Barta's rule for spinless fermions on a graph of five sites and seven bonds

The bonds ⟨ij⟩ are 1–2, 1–3, 1–4, 2–3, 2–4, 3–4, 4–5. N fermions have H = Σ [V nᵢnⱼ − t(cᵢ†cⱼ + cⱼ†cᵢ)]. Does Barta's rule, that E₀ ≥ min Hψ/ψ for positive ψ, apply to the lowest level E₀ of the sector named? Enclose that level.
  (a) N = 3; t = 1; V = 4; even under the site swap (1 2)
  (b) N = 3; t = −1 on 4–5, 1 on 1–2, 1–3, 2–3 and 3 elsewhere; V = 6 on 4–5, 1 on 1–2, 1–3, 2–3 and 2 elsewhere; even under the site swap (1 2)
  (c) N = 3; t = 1; V = 6; even under the site swap (1 2)
  (d) N = 3; t = 2 on 1–4, 2–4, 3–4 and 1 elsewhere; V = 1 on 1–2, 1–3, 2–3 and 4 elsewhere; even under the site swap (1 2)

Bounds are rounded outwards (lower ones down, upper ones up). Percentages come from the rounded numbers as printed.

(a) Label each site by its occupation, and order the creation operators by site. A symmetry relabels them, and reordering gives a sign. The amplitudes (with their weights) are ψ₁ on 10110 (2), ψ₂ on 10101 (2), ψ₃ on 10011 (2), ψ₄ on 00111 (1). Configurations unrelated to these vanish in this sector. The weight w counts the configurations that share an amplitude, up to a sign. H is symmetric for the squared norm Σ wψ², and ⟨H⟩ = Σ wψ(Hψ)/Σ wψ². Now
  (Hψ)₁ = 11ψ₁ − ψ₂
  (Hψ)₂ = −ψ₁ + 3ψ₂ − ψ₃ + ψ₄
  (Hψ)₃ = −ψ₂ + 7ψ₃ − ψ₄
  (Hψ)₄ = 2ψ₂ − 2ψ₃ + 8ψ₄
The rule needs every off-diagonal element of H to be negative or zero. Around ψ₃ → ψ₂ → ψ₄ → ψ₃ the elements are −1, 1, −2. An odd number are positive, and changing the signs of amplitudes keeps the elements' product. So they cannot all be made negative, and the rule does not apply.

For an upper bound, ψ = (1, 7, 1, −2) has Hψ = (4, 17, 2, −4) and ⟨H⟩ = (8 + 238 + 4 + 8)/(2 + 98 + 2 + 4) = 129/53 ≤ 2.4340. Yet (1, 1, 1, 2) goes to (10, 3, 4, 16), from which the rule would give the false E₀ ≥ 3.

Making every off-diagonal element negative can only lower E₀, as replacing ψ by |ψ| shows, and then the rule holds. That matrix maps (1, 6, 2, 3) to (5, 12, 5, 8), so E₀ ≥ 2. Completing squares keeps the signs:
  ⟨ψ|H − 12/5|ψ⟩ = (2/215)(43ψ₁ − 5ψ₂)² + (1/35)(5ψ₂ − 5ψ₃ + 14ψ₄)² + (3/385)(−5ψ₂ + 33ψ₃)² + (138/2365)ψ₂² ≥ 0,
so E₀ ≥ 12/5.

Hence 2.4 ≤ E₀ ≤ 2.4340, a gap of 2.2% of the trial energy's depth below the best unsymmetrized configuration (at 4). Numerically (uncertified) E₀ ≈ 2.4269, so the lower bound has 79% of the slack.

(b) Now
  (Hψ)₁ = 4ψ₁ + ψ₂
  (Hψ)₂ = ψ₁ − 3ψ₃ + 3ψ₄
  (Hψ)₃ = −3ψ₂ + 7ψ₃ − ψ₄
  (Hψ)₄ = 6ψ₂ − 2ψ₃ + 8ψ₄
Around ψ₃ → ψ₂ → ψ₄ → ψ₃ the elements are −3, 3, −2, so again the rule does not apply.

For an upper bound, ψ = (−2, 12, 3, −6) has Hψ = (4, −29, −9, 18) and ⟨H⟩ = (−16 − 696 − 54 − 108)/(8 + 288 + 18 + 36) = −437/175 ≤ −2.4971. Yet (1, 1, 2, 3) goes to (5, 4, 8, 26), from which the rule would give the false E₀ ≥ 4.

With its off-diagonal elements made negative, H maps (2, 11, 4, 7) to (−3, −35, −12, −18), so E₀ ≥ −35/11 ≥ −3.1819. Better,
  ⟨ψ|H + 13/5|ψ⟩ = (2/165)(33ψ₁ + 5ψ₂)² + (1/120)(−15ψ₂ + 48ψ₃ − 5ψ₄)² + (43/3480)(15ψ₂ + 29ψ₄)² + (1157/4785)ψ₂² ≥ 0,
so E₀ ≥ −13/5.

Hence −2.6 ≤ E₀ ≤ −2.4971, a gap of 2.9% of the trial energy's depth below the best unsymmetrized configuration (at 1). Numerically E₀ ≈ −2.5014, so the lower bound has 96% of the slack.

(c) Now
  (Hψ)₁ = 17ψ₁ − ψ₂
  (Hψ)₂ = −ψ₁ + 5ψ₂ − ψ₃ + ψ₄
  (Hψ)₃ = −ψ₂ + 11ψ₃ − ψ₄
  (Hψ)₄ = 2ψ₂ − 2ψ₃ + 12ψ₄
Around ψ₃ → ψ₂ → ψ₄ → ψ₃ the elements are −1, 1, −2, so again the rule does not apply.

For an upper bound, ψ = (1, 11, 1, −3) has Hψ = (6, 50, 3, −16) and ⟨H⟩ = (12 + 1100 + 6 + 48)/(2 + 242 + 2 + 9) = 1166/255 ≤ 4.5726. Yet (1, 1, 1, 3) goes to (16, 6, 7, 36), from which the rule would give the false E₀ ≥ 6.

With its off-diagonal elements made negative, H maps (1, 9, 2, 3) to (8, 39, 10, 14), so E₀ ≥ 13/3 ≥ 4.3333. Better,
  ⟨ψ|H − 9/2|ψ⟩ = (1/25)(25ψ₁ − 2ψ₂)² + (1/13)(−2ψ₂ + 13ψ₃ − 2ψ₄)² + (11/442)(4ψ₂ + 17ψ₄)² + (57/425)ψ₂² ≥ 0,
so E₀ ≥ 9/2.

Hence 4.5 ≤ E₀ ≤ 4.5726, a gap of 5.1% of the trial energy's depth below the best unsymmetrized configuration (at 6). Numerically E₀ ≈ 4.5640, so the lower bound has 88% of the slack.

(d) Now
  (Hψ)₁ = 8ψ₁ − ψ₂
  (Hψ)₂ = −ψ₁ − 2ψ₃ + 2ψ₄
  (Hψ)₃ = −2ψ₂ + 7ψ₃ − ψ₄
  (Hψ)₄ = 4ψ₂ − 2ψ₃ + 8ψ₄
Around ψ₃ → ψ₂ → ψ₄ → ψ₃ the elements are −2, 2, −2, so again the rule does not apply.

For an upper bound, ψ = (1, 10, 2, −4) has Hψ = (−2, −13, −2, 4) and ⟨H⟩ = (−4 − 260 − 8 − 16)/(2 + 200 + 8 + 16) = −144/113 ≤ −1.2743. Yet (1, 1, 1, 3) goes to (7, 3, 2, 26), from which the rule would give the false E₀ ≥ 2.

With its off-diagonal elements made negative, H maps (2, 10, 3, 5) to (6, −18, −4, −6), so E₀ ≥ −9/5 = −1.8. Better,
  ⟨ψ|H + 7/5|ψ⟩ = (2/235)(47ψ₁ − 5ψ₂)² + (1/105)(−10ψ₂ + 42ψ₃ − 5ψ₄)² + (74/1365)(5ψ₂ + 13ψ₄)² + (854/3055)ψ₂² ≥ 0,
so E₀ ≥ −7/5.

Hence −1.4 ≤ E₀ ≤ −1.2743, a gap of 5.5% of the trial energy's depth below the best unsymmetrized configuration (at 1). Numerically E₀ ≈ −1.2756, so the lower bound has 99% of the slack.